Heat-bath dynamics of a binary source with two bits of memory

A doubly infinite stationary sequence of bits continues with a 1 after 00, 01, 10 and 11 with probabilities 3/4, 1/2, 1/3 and 3/4. At rate 1 each site is redrawn given all the others. Bound the generator's gap Δ in equilibrium.

All bounds are rounded outwards (lower ones down, upper ones up), and net rates are rounded down. The percentage width comes from the printed bounds.

Minus the generator is H = Σhᵢ, with projectors hᵢ = 1 − (conditional average over site i). In each context, with a dot for that site, the odds of 0:1 are
1:16 in 00·00
3:8 in 00·01 10·00
1:1 in 00·10 01·00
1:3 in 00·11 11·00
6:1 in 01·01 10·10
8:9 in 01·10
8:27 in 01·11 11·10
9:4 in 10·01
2:1 in 10·11 11·01
8:81 in 11·11

Path coupling gives Δ ≥ κ if a one-site difference between two copies always heals faster, by κ, than it spreads. It spreads to a neighbour at the difference of that neighbour's two flip rates. The worst contexts, one for each net rate:
context | healing rate | spreading rates at offsets −2,−1,1,2 | net
1000·0011 | 1 | 60/143, 15/34, 45/77, 5/12 | −0.862
0101·0101 | 1 | 144/595, 45/77, 22/35, 60/143 | −0.875
0100·0010 | 1 | 5/14, 45/77, 45/77, 5/14 | −68/77
0100·0011 | 1 | 5/14, 45/77, 45/77, 5/12 | −871/924
1100·0011 | 1 | 5/12, 45/77, 45/77, 5/12 | −463/462
So it fails.

H² is H plus anticommutators, and only nearby ones can be negative. They obey {hᵢ,hⱼ} ≥ −c(hᵢ + hⱼ), with c the largest canonical correlation below 1 between the two sites, given the rest. The leading cases at each distance, one for each nonzero value:
context | joint weights | c²
00··00 | [[1,16], [16,16]] | 240²/(17·32·17·32) = 225/1156
00··01 | [[3,8], [48,8]] | 360²/(11·56·51·16) = 675/2618
01··01 | [[18,8], [18,9]] | 18²/(26·27·36·17) = 1/1326
01··10 | [[48,8], [8,27]] | 1232²/(56·35·56·35) = 484/1225
01··11 | [[48,24], [8,81]] | 3696²/(72·89·56·105) = 484/1335
10··01 | [[9,24], [24,4]] | 540²/(33·28·33·28) = 2025/5929
11··11 | [[16,8], [8,81]] | 1232²/(24·89·24·89) = 23716/71289
00·0·01 | [[9,24], [144,64]] | 2880²/(33·208·153·88) = 2400/26741
01·0·01 | [[9,24], [9,4]] | 180²/(33·13·18·28) = 150/1001
01·0·10 | [[6,6], [6,1]] | 30²/(12·7·12·7) = 25/196
01·0·11 | [[2,6], [2,1]] | 10²/(8·3·4·7) = 25/168
10·0·01 | [[27,72], [72,32]] | 4320²/(99·104·99·104) = 3600/20449
10·0·11 | [[3,9], [8,4]] | 60²/(12·12·11·13) = 25/143
11·0·11 | [[2,6], [6,3]] | 30²/(8·9·8·9) = 25/144
So c ≤ 22/35 and 60/143 at distances 1 and 2: H² ≥ (1 − 2Σc)H has coefficient −1.10 and fails.

The transfer matrix on 00, 01, 10, 11 is [[3,9,0,0], [0,0,6,6], [8,4,0,0], [0,0,3,9]]/12. From (x − 1)(48x³ + x − 5) = 0 its top eigenvalue is 1, with left vector (8, 9, 9, 18) and right (1, 1, 1, 1). So P(000) = 1/22, P(001) = 3/22, P(010) = 9/88, P(011) = 9/88, P(100) = 3/22, P(101) = 3/44, P(110) = 9/88, P(111) = 27/88.

Upper bounds. A test function Σₓe^(ikx)uₓ gives Δ ≤ f/S, its Dirichlet form over its variance, per site. Below, [w] is 1 where the string w occurs and 0 elsewhere. For u = [11] at k = 0, f sums probability × rate × |change|² over one direction of each move that contributes: 00(1→0)10 3/176 × 1/2 × 1; 00(1→0)11 9/176 × 1/4 × 1; 10(1→0)10 3/352 × 6/7 × 1; 10(1→0)11 9/352 × 2/3 × 1; 01(1→0)00 3/176 × 1/2 × 1; 01(1→0)01 3/352 × 6/7 × 1; 01(1→0)10 27/1408 × 8/17 × 4; 01(1→0)11 81/1408 × 8/35 × 4; 11(1→0)00 9/176 × 1/4 × 1; 11(1→0)01 9/352 × 2/3 × 1; 11(1→0)10 81/1408 × 8/35 × 4; 11(1→0)11 243/1408 × 8/89 × 4. S is the Fourier sum of the covariances at all distances, and both come from unrounded values. The best few distinct bounds from each length of string, with k the best multiple of π/2 or π/3 for each u:
u | mean | covariance at distance 0, 1, … | k | S | f | Δ ≤
[0] | 17/44 | 459/1936, 63/1936, −3/1936 | 0 | 0.3586 | 0.1651 | 0.461
[00] | 2/11 | 18/121, 3/242, −21/968 | 2π/3 | 0.1929 | 0.1143 | 0.593
[11] | 9/22 | 117/484, 135/968, 243/3872 | 0 | 0.738 | 0.295 | 0.400
[010] | 9/88 | 711/7744, −81/7744, 51/7744 | 2π/3 | 0.1305 | 0.08992 | 0.690
[111] | 27/88 | 1647/7744, 1053/7744, 0.0784 | 0 | 0.7637 | 0.3135 | 0.411
[1111] | 81/352 | 0.177, 0.120, 0.0765, 0.0441 | 0 | 0.7264 | 0.3261 | 0.449
Optimizing u on 3, 4, 5, 7, 9 sites (4, 8, 16, 64, 256 parameters, 0.7 s) gives Δ ≤ 0.366, 0.3604, 0.3592, 0.3586, 0.3586 at k = 0.

Lower bounds. Let εₘ be the least nonzero level of m consecutive terms with the worst fixed boundary. Terms more than 2 apart commute, so their products are ≥ 0, and ‖h‖ ≤ 1. Squaring the block and adding its translates, as Knabe did, then gives Δ ≥ (mεₘ − 2²)/(m − 2), which no length below makes positive. A semidefinite program also finds a γ for which H² − γH splits into positive m-term pieces and positive distant products, so Δ ≥ γ.
m | largest matrix | εₘ ≥ | that boundary | unknowns in the program | γ | seconds
3 | 8 | 0.3756 | 00…10 | 96 | 0.301 | 0.08
4 | 16 | 0.3796 | 00…00 | 448 | 0.339 | 0.2
5 | 32 | 0.3541 | 01…10 | 1920 | 0.3505 | 3
6 | 64 | 0.3657 | 00…10 | 7936 | 0.3553 | 87
7 | 128 | 0.3731 | 11…11 | – | not run | 0.1
8 | 256 | 0.3631 | 01…10 | – | not run | 0.5

So 0.3553 ≤ Δ ≤ 0.3586, a width of 0.92% of the upper bound.